Branching on symmetry in a 2-RDM bound: 7 electrons in 6 orbitals of O=CHO···Cl···SiH₃ with Cl 1.78 Å from O2 and 3.33 Å from Si

The reacting complex O=CHO···Cl···SiH₃, with Cl 1.78 Å from O2 and 3.33 Å from Si, in a straight line. Bond lengths in Å: C–O4 1.19. We keep 7 electrons in 6 delocalized ROHF/6-31G orbitals of the doublet, named by their main parts, and freeze the other 50. Filled in the mean field: 1 = σ(Cl–O2), 2 = p(O2) + π(C–O4), 3 = p(O2) − π(C–O4). Half filled: 4 = sp(Si). Empty: 5 = σ*(Cl–O2), 6 = π*(C–O4).

H = Σ h_pq E_pq + ½ Σ (pq|rs)(E_pq E_rs − δ_qr E_ps), where E_pq = a_p†a_q + b_p†b_q, and a and b annihilate up and down electrons. Our bounds are for this finite model, defined by these rounded integrals, with h_pq = h_qp, (pq|rs) = (qp|rs) = (rs|pq) and all others zero. Repulsion integrals under 5 were replaced by their mean field. All energies are in millihartree.
h11 = −3103, h22 = −2875, h33 = −2500, h44 = −1133, h55 = −2327, h66 = −2071, h14 = −147, h15 = 466, h23 = −356, h26 = 113, h36 = 173, h45 = 293
(11|11) = 611, (11|22) = 442, (11|33) = 344, (11|44) = 157, (11|55) = 530, (11|66) = 298, (22|22) = 511, (22|33) = 435, (22|44) = 122, (22|55) = 384, (22|66) = 425, (33|33) = 491, (33|44) = 117, (33|55) = 306, (33|66) = 455, (44|44) = 383, (44|55) = 186, (44|66) = 110, (55|55) = 506, (55|66) = 265, (66|66) = 545
(12|12) = 19, (13|13) = 11, (14|14) = 8, (15|15) = 168, (23|23) = 172, (25|25) = 12, (26|26) = 83, (35|35) = 7, (36|36) = 124, (45|45) = 21
(11|14) = 37, (11|15) = −89, (11|23) = 145, (11|26) = −45, (11|36) = −76, (11|45) = −70, (22|14) = 38, (22|15) = −132, (22|23) = 99, (22|26) = −23, (22|36) = −60, (22|45) = −54, (33|14) = 25, (33|15) = −81, (33|23) = −27, (33|26) = −52, (33|36) = 59, (33|45) = −39, (44|14) = −16, (44|15) = 25, (44|23) = 9, (44|26) = −6, (44|45) = 41, (55|14) = 23, (55|15) = −43, (55|23) = 120, (55|26) = −41, (55|36) = −61, (55|45) = −59, (66|14) = 20, (66|15) = −59, (66|23) = −73, (66|26) = 44, (66|36) = 15, (66|45) = −32
(12|13) = 14, (12|16) = −7, (12|25) = −13, (12|35) = −11, (12|56) = 6, (13|16) = −6, (13|25) = −10, (13|35) = −8, (13|56) = 5, (14|15) = −33, (14|23) = 19, (14|26) = −5, (14|36) = −11, (14|45) = −8, (15|23) = −78, (15|26) = 25, (15|36) = 43, (15|45) = 18, (16|25) = 5, (23|26) = −33, (23|36) = −103, (23|45) = −22, (25|35) = 9, (25|56) = −5, (26|36) = −45, (26|45) = 7, (36|45) = 12

We want a narrow window on the energy E of the lowest doublet. Does symmetry help more than further positivity conditions? The variational 2-RDM (two-electron reduced density matrix) lower bound, or bootstrap, is a semidefinite program. Its unknowns are the one- and two-body moments (expectation values), and it minimizes ⟨H⟩ under conditions that the true state meets. The moments that it finds, the minimizer, need not be those of any state. They can be taken real, and averaged over spin rotations and the changes of orbitals' signs that leave H unchanged. For an open shell, averaging over rotations makes the program smaller but the bound weaker. We start with the sum rules ⟨N⟩ = 7, ⟨E_pq N⟩ = 7⟨E_pq⟩ and ⟨S²⟩ = ¾, and with ⟨O†O⟩ ≥ 0 for every O that removes two electrons (the P condition), adds two (Q) or moves one (G). Our plan from the start is to branch on a symmetry. In the first step we compare that with some cheap conditions, and then we set a target for the gap. At each later step we try further conditions, going on to larger ones, up to a limit, if none gains much. We shortlist them by their results, and from that list keep the cheapest that meets the target, or else the cheapest that gains at least three quarters as much as the best.

For orbital 1, say, α1 = a1†a1, β1 = b1†b1, α1′ = 1 − α1, n1 = E11, m1 = 2 − n1, q1 = n1 − 1, S1 is its spin, and z1, s1 and d1 project on zero, single and double occupation. A configuration lists the number of electrons in each orbital. The upper bound comes from a trial state, here the lowest doublet eigenvector, at −11273.430. Its main configurations, with their weights rounded down, are 222100 94.0%, 022120 1.9%, 220102 1.8%, 211102 0.67%, 202102 0.41%, 121111 0.33%. Numbers are computed in floating point unless they are called proved. Proved bounds are rounded outwards. Unproved energies and gains can be off by 1 in their last digit, as we round them so that they add up. Working uses the printed numbers, an expectation value given without working uses the unrounded moments, and a 0 may be a small number rounded.

Step 1. P, Q and G give −11278.311, which leaves a gap of 4.881. We show a few of the moments, rounded, in units of 10⁻⁴. We mostly pick ones that differ a lot from the trial state's, or that a test below depends on.
moment | meaning | trial state | minimizer
d5 | σ*(Cl–O2) doubly occupied | 208 | 254
S1·S4 | spin correlation of σ(Cl–O2) and sp(Si) | 2 | 82
S3·S4 | spin correlation of orbital 3 and sp(Si) | 0 | 70
S4·S5 | spin correlation of sp(Si) and σ*(Cl–O2) | −6 | −331
S4·S6 | spin correlation of sp(Si) and π*(C–O4) | 0 | 133
E54 | an electron from sp(Si) to σ*(Cl–O2) | −20 | −382
E62² | a pair from orbital 2 to π*(C–O4) | −1278 | −1632
Against the trial state, the minimizer changes the terms of H that move no electrons by +8.21. Among the others, it saves most on moving an electron from sp(Si) to σ*(Cl–O2) (−3.94), then a pair from orbital 2 to π*(C–O4) (−2.94), then two electrons from σ(Cl–O2) and orbital 3 to σ*(Cl–O2) and π*(C–O4) (−1.70).

To find the numbered tests, we scan thousands of simple inequalities at the minimizer, and pick a few that it breaks, favouring short ones with a large estimated gain.

(1) An odd number of electrons in sp(Si) leaves a net spin. With Y = q4 and T = S4 + 2 S5, Y + 2Tz is odd, so its square is at least 1, and averaging over rotations gives 3Y² + 4T² ≥ 3.
⟨Y²⟩ = ⟨1 − s4⟩ = 10000 − 9903 = 97
⟨T²⟩ = ⟨¾ s4 + 3 s5 + 4 S4·S5⟩ = ¾(9903) + 3(108) + 4(−331) ≈ 6427
⟨3Y² + 4T² − 3⟩ = 3(97) + 4(6427) − 30000 = −4001, which is impossible. The trial state gives 737. Mixing in 4001/4738 ≈ 84% of the trial state would repair it, so alone it can close at most that much of the gap.

Erdahl's T2 condition is ⟨O†O + OO†⟩ ≥ 0 for any sum O of products of a creator followed by two annihilators. The three-body terms cancel. Braces limit O to some orbitals. Three sets in braces give the orbitals for each of O's three factors. Doublet or quartet limits O to that spin.
A condition's cost is its number of Lagrange multipliers: one for an equation or inequality, and r(r + 1)/2 for each spin block with r rows, which makes 2034 for P, Q and G. Its least eigenvalue is that of its matrix at the current minimizer, in the moments' units, with a row for each distinct product of operators. Its gain is the rise in the bound when we add it and solve again.
To search for good orbitals for a type of condition, we estimate the gains of many choices, solve with up to three of the most promising, and list the best. Other candidates may just take the orbitals of a numbered test. In all we solve with 8 conditions, and list 5.
condition | cost | least eigenvalue | gain
(1) alone | 1 | – | 0.431
(1) for every choice of orbitals | 30 | – | 0.432
T2 on {1,4,5}†{2,3}{2,3,6} | 345 | −162 | 1.663
doublet T2 on {3,4,6}†{2,3,6}{2,3,6} | 378 | −154 | 0.890
T2 on {2,3,6} | 423 | −91 | 1.337

Now consider symmetry. Every term of H changes the number of electrons in {1,4,5} by an even amount, so an eigenstate can be taken to have a definite parity there, which is that of the number of singly occupied orbitals.
{1,4,5} is odd in the trial state, which requires four inequalities. The minimizer does worst on 1 + s1 − s4 − s5 ≥ 0, with ⟨1 + s1 − s4 − s5⟩ = 10000 + 71 − 9903 − 108 = 60, which passes this test.

We can ask that a few orbitals have a positive reduced density matrix, with only the electron numbers and spins that the other orbitals can complete. Its higher moments are new unknowns, shared with any other condition on those orbitals.
We can add the density matrix of such a set with both parities, or branch: solve once with only its even states and once with only its odd ones, and take the lower of the two bounds.
orbitals | both parities | even | odd | gain
{1,4,5} | −11276.812 | −11116.922 | −11275.835 | 2.476
As planned, we branch on {1,4,5}, which gains more than the best of the conditions above, though we put a low cap on their cost. The density matrix with both parities already gives 1.499 of that gain. Adding all of T1 instead, as defined below, would gain 3.206 at a cost of 2695. The even branch is already above the trial state, so only the odd one needs more work, and its gap is 2.405. We set a target of 0.4. From now on, a density matrix keeps only the states that can occur in that branch.

Step 2.
moment | meaning | trial state | minimizer
m2m3 | holes in orbital 2 times holes in orbital 3 | 75 | 169
m3n5 | holes in orbital 3 times electrons in σ*(Cl–O2) | 74 | 244
m3n6 | holes in orbital 3 times electrons in π*(C–O4) | 945 | 1034
n5n6 | electrons in σ*(Cl–O2) times electrons in π*(C–O4) | 88 | 317
E62² | a pair from orbital 2 to π*(C–O4) | −1278 | −1487

T1 is like T2, but for products of three annihilators. The negative eigenvalues of the whole T1 matrix, over spin orbitals, add up to −890 in those units, with most weight on products of the orbitals 156 (12%), 346 (10%), 136 (9%) and 356 (9%). Those of T2 add up to −4834, led by 2†36 (5%), 3†26 (4%), 3†36 (4%) and 6†36 (3%).

(2) This tests the amplitude for moving a pair from orbital 2 to π*(C–O4) with the T2 operators u = b2†a3a6 and v = b6†a2a3, writing (u,v) for ⟨u†v + vu†⟩.
(u,u) = ⟨β2′α3α6 + β2α3′α6′⟩ = ⟨½ m3 − ¼ m2m3 + ¼ m2n6 − ¼ m3n6 + ⅓ S2·S3 + ⅓ S2·S6 + ⅓ S3·S6⟩ = ½(537) − ¼(169) + ¼(413) − ¼(1034) + ⅓(−28) + ⅓(−25) + ⅓(−30) ≈ 43
(v,v) = ⟨α2α3β6′ + α2′α3′β6⟩ = ⟨1 − ½ m2 − ½ m3 − ½ n6 + ¼ m2m3 + ¼ m2n6 + ¼ m3n6 + ⅓ S2·S3 + ⅓ S2·S6 + ⅓ S3·S6⟩ = 10000 − ½(224) − ½(537) − ½(697) + ¼(169) + ¼(413) + ¼(1034) + ⅓(−28) + ⅓(−25) + ⅓(−30) ≈ 9647
(u,v) = ⟨a6†b6†b2a2⟩ = ⟨½ E62²⟩ = ½(−1487) = −743.5
For O = 14u + v, (O,O) = 196(43) + 9647 + 28(−743.5) = −2743, which is impossible. The trial state gives 259.

(3) This tests the amplitude for moving a pair from orbital 2 to π*(C–O4) with the T1 operators u = a3a6b6, v = a2b2a3 and w = a2a3b3.
(u,u) = ⟨α3α6β6 + α3′α6′β6′⟩ = ⟨½ m3 + d6 − ½ m3n6⟩ = ½(537) + 312 − ½(1034) = 63.5
(v,v) = ⟨α2β2α3 + α2′β2′α3′⟩ = ⟨1 − m2 − ½ m3 + z2 + ½ m2m3⟩ = 10000 − 224 − ½(537) + 78 + ½(169) = 9670
(w,w) = ⟨α2α3β3 + α2′α3′β3′⟩ = ⟨1 − ½ m2 − m3 + z3 + ½ m2m3⟩ = 10000 − ½(224) − 537 + 222 + ½(169) = 9657.5
(u,v) = ⟨a6†b6†b2a2⟩ = ⟨½ E62²⟩ = ½(−1487) = −743.5
(u,w) = ⟨−a6†b6†b3a2⟩ = ⟨−½ E62E63⟩ = −½(1056) = −528
(v,w) = ⟨−b3†b2 + b3†b2α2′ + b3†b2α3′⟩ = ⟨−½ E32 + ½ m3E32 + ½ E32m2⟩ = −½(209) + ½(142) + ½(73) = 3
For O = 16u + v + w, (O,O) = 256(63.5) + 9670 + 9657.5 + 32(−743.5) + 32(−528) + 2(3) = −5098.5, which is impossible. The trial state gives 854.

T2′ extends T2 by letting each of its two squares add its own single annihilators, on any of the same orbitals, to O. A triangle inequality says that the probabilities of an occupation pattern on three spin orbitals and of its opposite have a nonnegative sum. A density matrix has a row for each allowed state. Higher moments are chosen to make the least eigenvalue as large as possible, even where kept conditions share them.
We solve with 18 conditions, and list 10.
condition | cost | least eigenvalue | gain
(3) with any coefficients | 6 | −22 | 0.425
T2 on {1,2} | 39 | 22 | 0.000
density matrix of {2,3,6} | 55 | −14 | 0.913
T2′ on {1,2} | 81 | 19 | 0.000
(3) for every choice of orbitals | 120 | – | 0.366
T1 on {1,2,3,6} | 220 | −28 | 0.729
T2′ on {2,6}†{3,6}{2,3,6} | 274 | −33 | 0.527
T2 on {1,4,5}†{2,3}{2,3,6} | 345 | −47 | 0.289
T2 on {2,3,6} | 423 | −41 | 0.711
all triangle inequalities | 440 | 0.86 | 0.000
We keep the density matrix of {2,3,6}, and the gap falls to 1.492.

Step 3.
moment | meaning | trial state | minimizer
m1n6 | holes in σ(Cl–O2) times electrons in π*(C–O4) | 84 | 309
n5n6 | electrons in σ*(Cl–O2) times electrons in π*(C–O4) | 88 | 362
S3·S5 | spin correlation of orbital 3 and σ*(Cl–O2) | 0 | 16
E51² | a pair from σ(Cl–O2) to σ*(Cl–O2) | −2787 | −2871
E54m3 | an electron from sp(Si) to σ*(Cl–O2), times holes in orbital 3 | 4 | 151

The negative eigenvalues of T1 add up to −716, led by 156 (18%), 356 (8%), 135 (7%) and 446 (5%). Those of T2 add up to −3632, led by 5†56 (5%), 6†15 (4%), 6†36 (4%) and 3†15 (3%).

(4) This tests the amplitude for moving an electron from sp(Si) to σ*(Cl–O2) with the T1 operators u = a3a4b4, v = a2a4b4, w = a3a4b5 and x = a3b4a5.
(u,u) = ⟨α3α4β4 + α3′α4′β4′⟩ = ⟨½ + ½ q4 − ½ s4 − ½ m3q4⟩ = 27
(v,v) = ⟨α2α4β4 + α2′α4′β4′⟩ = ⟨½ + ½ q4 − ½ s4 − ½ m2q4⟩ = 20
(w,w) = ⟨α3α4β5 + α3′α4′β5′⟩ = ⟨¼ m3 + ¼ n5 − ¼ m3q4 − ¼ m3n5 + ¼ q4n5 + ⅓ S3·S4 − ⅓ S3·S5 − ⅓ S4·S5⟩ = 203
(x,x) = ⟨α3β4α5 + α3′β4′α5′⟩ = ⟨¼ m3 + ¼ n5 − ¼ m3q4 − ¼ m3n5 + ¼ q4n5 − ⅓ S3·S4 + ⅓ S3·S5 − ⅓ S4·S5⟩ = 197
(u,v) = ⟨−a3†a2 + a3†a2α4 + a3†a2β4⟩ = ⟨½ E32q4⟩ = 6
(u,w) = ⟨−b5†b4α3′ + b5†b4α4⟩ = ⟨½ E54 − ½ E54m4 − ⅓ E54m3 + ⅙ E53E34⟩ = −72
(u,x) = ⟨a5†a4α3′ − a5†a4β4⟩ = ⟨−½ E54 + ½ E54m4 + ⅙ E54m3 + ⅙ E53E34⟩ = 61
(v,w) = ⟨a3†b5†b4a2⟩ = ⟨⅓ E32E54 + ⅙ E52E34⟩ = 37
(v,x) = ⟨−a3†a5†a4a2⟩ = ⟨−⅙ E32E54 + ⅙ E52E34⟩ = −31
(w,x) = ⟨−a4†b5†b4a5⟩ = ⟨⅔ S4·S5⟩ = −6
For O = 3u − 2v + w − x, (O,O) = 9(27) + 4(20) + 203 + 197 − 12(6) + 6(−72) − 6(61) − 4(37) + 4(−31) − 2(−6) = −407, which is impossible. The trial state gives 276. So alone it can close at most 407/683 ≈ 60% of the gap.

(5) This tests the amplitude for moving two electrons from orbital 3 and σ*(Cl–O2) to σ(Cl–O2) and π*(C–O4) with the T2 operators u = b3†a3a6, v = b5†a5a6, w = b2†a2a6 and x = b1†a3a5.
(u,u) = ⟨α3β3′α6 + α3′β3α6′⟩ = ⟨½ m3 − z3 + ⅔ S3·S6⟩ = 34
(v,v) = ⟨α5β5′α6 + α5′β5α6′⟩ = ⟨½ n5 − d5 + ⅔ S5·S6⟩ = 22
(w,w) = ⟨α2β2′α6 + α2′β2α6′⟩ = ⟨½ m2 − z2 + ⅔ S2·S6⟩ = 34
(x,x) = ⟨β1′α3α5 + β1α3′α5′⟩ = ⟨½ m3 − ¼ m1m3 + ¼ m1n5 − ¼ m3n5 + ⅓ S1·S3 + ⅓ S1·S5 + ⅓ S3·S5⟩ = 368
(u,v) = ⟨−a3†b5†b3a5⟩ = ⟨⅔ S3·S5⟩ = 11
(u,w) = ⟨−a2†b3†b2a3⟩ = ⟨⅔ S2·S3⟩ = −33
(u,x) = ⟨−a6†b1†b3a5⟩ = ⟨−⅓ E13E65 − ⅙ E63E15⟩ = −15
(v,w) = ⟨−a2†b5†b2a5⟩ = ⟨⅔ S2·S5⟩ = 5
(v,x) = ⟨a6†b1†b5a3⟩ = ⟨⅙ E13E65 + ⅓ E63E15⟩ = 86
(w,x) = 0
For O = 4u − 4v + 3w + x, (O,O) = 16(34) + 16(22) + 9(34) + 368 − 32(11) + 24(−33) + 8(−15) − 24(5) − 8(86) + 6(0) = −502, which is impossible. The trial state gives 354. So alone it can close at most 502/856 ≈ 59% of the gap.

We solve with 35 conditions, and list 12. From a long list like this one we also drop some at random, but never the best of all.
condition | cost | least eigenvalue | gain
(5) alone | 1 | – | 0.011
(4) alone | 1 | – | 0.019
(5) with any coefficients | 10 | −13 | 0.016
T2′ on {1,2} | 81 | 17 | 0.000
T2 on {4,5,6} | 423 | −26 | 0.008
all triangle inequalities | 440 | −2.7 | 0.000
T2′ on {4,5,6} | 606 | −27 | 0.009
T2′ on {2,3,6}†{1,5}{1,4,5} | 711 | −34 | 0.132
T1 on {1,4,5}{1,4,6}{2,3,4,5} | 1126 | −54 | 0.184
quartet T2 on {1,2,3,6}†{1,3,4,5,6}{2,3,4,5,6} | 1830 | −28 | 0.371
all of T1 | 2695 | −61 | 0.524
T2′ on {1,2,3,6} | 2928 | −48 | 0.216
We keep all of T1, and the gap falls to 0.968.

Step 4.
moment | meaning | trial state | minimizer
z2 | orbital 2 empty | 44 | 49
m1n6 | holes in σ(Cl–O2) times electrons in π*(C–O4) | 84 | 170
n5n6 | electrons in σ*(Cl–O2) times electrons in π*(C–O4) | 88 | 195
E51² | a pair from σ(Cl–O2) to σ*(Cl–O2) | −2787 | −2824
E12E65 | electrons from orbital 2 to σ(Cl–O2) and from σ*(Cl–O2) to π*(C–O4) | −75 | −144
Against the trial state, the minimizer changes the terms of H that move no electrons by +1.61. Among the others, it saves most on moving a pair from σ(Cl–O2) to σ*(Cl–O2) (−0.63), then a pair from orbital 2 to π*(C–O4) (−0.42), then two electrons from σ(Cl–O2) and orbital 2 to σ*(Cl–O2) and π*(C–O4) (−0.37).

The negative eigenvalues of T2 add up to −676, led by 5†15 (5%), 1†15 (5%), 3†26 (4%) and 6†56 (4%).

(6) This tests the amplitude for moving two electrons from orbital 2 and σ*(Cl–O2) to σ(Cl–O2) and π*(C–O4) with the T2 operators u = b2†a2a6, v = b3†a3a6 and w = b1†a2a5.
(u,u) = ⟨α2β2′α6 + α2′β2α6′⟩ = ⟨½ m2 − z2 + ⅔ S2·S6⟩ = ½(196) − 49 + ⅔(−20) ≈ 36
(v,v) = ⟨α3β3′α6 + α3′β3α6′⟩ = ⟨½ m3 − z3 + ⅔ S3·S6⟩ = ½(511) − 194 + ⅔(−39) = 35.5
(w,w) = ⟨β1′α2α5 + β1α2′α5′⟩ = ⟨½ m2 − ¼ m1m2 + ¼ m1n5 − ¼ m2n5 + ⅓ S1·S2 + ⅓ S1·S5 + ⅓ S2·S5⟩ = ½(196) − ¼(57) + ¼(912) − ¼(85) + ⅓(−10) + ⅓(−33) + ⅓(5) ≈ 278
(u,v) = ⟨−a2†b3†b2a3⟩ = ⟨⅔ S2·S3⟩ = ⅔(−52) ≈ −35
(u,w) = ⟨−a6†b1†b2a5⟩ = ⟨−⅓ E12E65 − ⅙ E62E15⟩ = −⅓(−144) − ⅙(75) = 35.5
(v,w) = 0
For O = 16u + 15v − 2w, (O,O) = 256(36) + 225(35.5) + 4(278) + 480(−35) − 64(35.5) − 60(0) = −756.5, which is impossible. The trial state gives 598. So alone it can close at most 756.5/1354.5 ≈ 56% of the gap.

We solve with 14 conditions, and list 9.
condition | cost | least eigenvalue | gain
(6) alone | 1 | – | 0.033
(6) with any coefficients | 6 | −1.4 | 0.033
density matrix of {2,3,5,6} | 230 | −0.89 | 0.175
all triangle inequalities | 440 | 0.94 | 0.000
quartet T2 on {1,2,3,6}†{1,3,4,5,6}{2,3,4,5,6} | 1830 | −5.2 | 0.166
T2′ on {1,2,3,6}†{5,6}{1,2,3,6} | 2891 | −7.2 | 0.125
T2′ on {1,2,3,6} | 2928 | −7.8 | 0.079
T2 on {1,2,3,4,5,6}†{5,6}{1,2,3,6} | 4998 | −15 | 0.163
T2′ on {1,2,3,4,5,6}†{1,2,3,5,6}{1,2,3,5,6} | 15033 | −33 | 0.467
We keep T2′ on {1,2,3,4,5,6}†{1,2,3,5,6}{1,2,3,5,6}, and the gap falls to 0.501.

We stop here, as the conditions have grown too costly.

The bound falls short of the target. Without branching, the same additions and the density matrix of {1,4,5} with both parities would leave 0.526. For comparison, the odd branch would leave 1.127 with all of T1 at a cost of 2695, or 0.074 with all of T2′ at a cost of 30201.

For the member of the multiplet with Sz = S, which S₊ annihilates, instead of the average over rotations, P, Q and G alone would cost 5772 and leave an energy gap of 2.752.

For the conditions that we kept, the Lagrange multipliers write H as a constant plus terms with nonnegative expectation values (a sum-of-squares certificate, too long to print). Rounding them and the trial state, checking in exact arithmetic and rounding the result outwards proves that the even branch is at least −11116.923, and that −11273.931 ≤ E ≤ −11273.430.
Evaluating the certificate in the trial state shows where the remaining gap is, rounded so as to add up: 0.031 in Q, 0.236 in G, 0.027 in the density matrix of {1,4,5}, 0.001 in the density matrix of {2,3,6}, 0.029 in all of T1 and 0.177 in T2′ on {1,2,3,4,5,6}†{1,2,3,5,6}{1,2,3,5,6}. The other condition has under 0.001.